Freezing one spin at a time: a lower bound for a 12-site piece of the triangular lattice in the Hubbard model

The sites, with one orbital each, lie on a triangular grid:

   1   2
 3   4   5   6
   7   8   9  10
        11  12

The 23 nearest-neighbour bonds are 1–2, 3–4–5–6, 7–8–9–10, 11–12, 1–3, 1–4, 2–4, 2–5, 3–7, 4–7, 4–8, 5–8, 5–9, 6–9, 6–10, 8–11, 9–11, 9–12 and 10–12. The Hamiltonian is H = −Σ tᵢⱼhᵢⱼ + U Σ nᵢ↑nᵢ↓, where hᵢⱼ = Σσ (c†ᵢσ cⱼσ + h.c.) hops along a bond. The hopping tᵢⱼ is −0.3 on 4–5, 4–8, 5–9 and 8–9, and −1 on the other bonds, with U = 3.

We bound E₀, the lowest energy of this finite lattice model with 12 electrons, from below using only 12×12 matrices.

Bounds are rounded outwards (lower ones down, upper ones up), unless marked “about”. Gaps and percentages come from the printed numbers.

The one-electron levels are −2.303, −1.618, −1.589, −1.473, −1.007, −1, −0.463, 0.618, 1.154, 1.303, 2.935 and 3.442, so 12 free electrons close a shell below a gap of 0.537. Minimizing the one-body part and the interaction separately gives about −17.98. From above, the best determinant found, which breaks spin symmetry with |n↑ − n↓| up to 0.47, gives −8.986 and a Lanczos vector of spin 0 over 853,776 determinants gives E₀ ≤ −10.337, a correlation energy of 1.351.

Every multiplet has a state with six electrons of each spin. Write H = H↑ + H↓, where H↑ has the up spins' one-body terms and half of the interaction. The down electrons don't move in H↑ (a Falicov–Kimball model), so its minimum is found by freezing them on six sites, raising those by 1.5, and filling the lowest six levels. H↓ has the same minimum. There are 924 patterns, in 246 symmetry classes, and all were bounded in interval arithmetic in <0.01 s. These are the lowest eight and the highest two. A bond is cut if just one of its ends holds a frozen electron.

frozen on | equivalent patterns | bonds cut | moving electrons there | energy ≥
{2, 3, 5, 7, 10, 11} | 4 | 16 | 1.54 | −5.8442
{2, 3, 6, 7, 10, 11} | 2 | 14 | 1.63 | −5.8200
{1, 2, 6, 7, 10, 11} | 2 | 14 | 1.62 | −5.7998
{1, 2, 5, 7, 10, 11} | 4 | 16 | 1.55 | −5.7673
{2, 3, 5, 6, 7, 11} | 4 | 14 | 1.70 | −5.7430
{2, 3, 5, 8, 10, 11} | 2 | 16 | 1.58 | −5.7364
{1, 2, 5, 6, 7, 11} | 4 | 14 | 1.74 | −5.7342
{1, 2, 5, 6, 7, 8} | 4 | 12 | 1.74 | −5.6986
{1, 2, 3, 4, 9, 10} | 4 | 12 | 2.30 | −4.8858
{1, 2, 3, 4, 7, 9} | 2 | 10 | 2.48 | −4.8215

With {2, 3, 5, 7, 10, 11} frozen, the filled levels are −1.686, −1.290, −1.142, −0.796, −0.519 and −0.409, and the next is 0.685. Before rounding, the filled levels add up to the table's first energy, so E₀ ≥ 2×(−5.8442) = −11.6884. That closes 82% of the distance from −17.98 to the upper bound and leaves 100% of the correlation energy.

Nothing yet makes the frozen and the moving electrons share one density, as the two spins do at Sᶻ = 0 in any multiplet. Adding Σ wᵢ(nᵢ↑ − nᵢ↓) to H↑ and subtracting it from H↓ leaves H unchanged, and keeps the halves mirror images. A moving electron now pays wᵢ and a frozen one −wᵢ. The table gives mean densities per spin and site for the pattern above, each rounded on its own, and tuned values of w, with w₁ = 0.

equivalent sites | frozen | moving | trial state | w
1, 3, 10, 12 | 1/2 | 0.51 | 0.50 | 0
2, 6, 7, 11 | 3/4 | 0.36 | 0.48 | −0.07
4, 9 | 0 | 0.77 | 0.56 | 0.18
5, 8 | 1/2 | 0.48 | 0.49 | −0.17

lowest patterns now | bonds cut | filled levels' sum ≥ | Σw over the pattern | energy ≥
{2, 3, 6, 7, 10, 11} | 14 | −5.8492 | −0.28 | −5.5692
{2, 3, 6, 8, 9, 10} | 15 | −5.6979 | −0.13 | −5.5679
{1, 3, 4, 6, 8, 9} | 14 | −5.4420 | 0.12 | −5.5620
{2, 3, 6, 7, 9, 10} | 13 | −5.5915 | −0.03 | −5.5615
{1, 2, 4, 6, 8, 9} | 14 | −5.5072 | 0.05 | −5.5572
{1, 3, 4, 5, 10, 11} | 15 | −5.6136 | −0.06 | −5.5536

So E₀ ≥ 2×(−5.5692) = −11.1384, and the gap shrinks by 41%, to 59% of the correlation energy. For other U and electron numbers N the same steps give:

U | N | a lowest pattern at w = 0 | bonds cut | E₀ ≥ | with tuned w | E₀ ≤ (determinant)
−4 | 12 | {2, 3, 4, 8, 9, 10} | 16 | −34.287 | −33.898 | −31.500
0.5 | 12 | {2, 3, 6, 7, 10, 11} | 14 | −16.696 | −16.530 | −16.449
2 | 12 | {2, 3, 6, 7, 10, 11} | 14 | −13.421 | −12.928 | −11.888
4 | 12 | {2, 3, 5, 7, 10, 11} | 16 | −10.287 | −9.706 | −6.942
8 | 12 | {2, 3, 5, 7, 10, 11} | 16 | −6.634 | −6.351 | −3.723
16 | 12 | {2, 3, 5, 7, 10, 11} | 16 | −3.616 | −3.600 | −1.889
3 | 6 | {1, 3, 10} | 7 | −10.449 | −10.298 | −9.296
3 | 8 | {1, 3, 8, 10} | 12 | −12.144 | −11.920 | −10.372
3 | 10 | {1, 2, 6, 8, 10} | 13 | −12.824 | −12.361 | −10.438
3 | 14 | {1, 2, 5, 7, 8, 10, 11} | 15 | −8.634 | −8.305 | −6.593
3 | 16 | {1, 2, 3, 5, 7, 8, 9, 10} | 13 | −3.252 | −2.992 | −1.627
3 | 18 | {1, 2, 4, 6, 7, 8, 9, 10, 11} | 11 | 3.735 | 3.953 | 4.664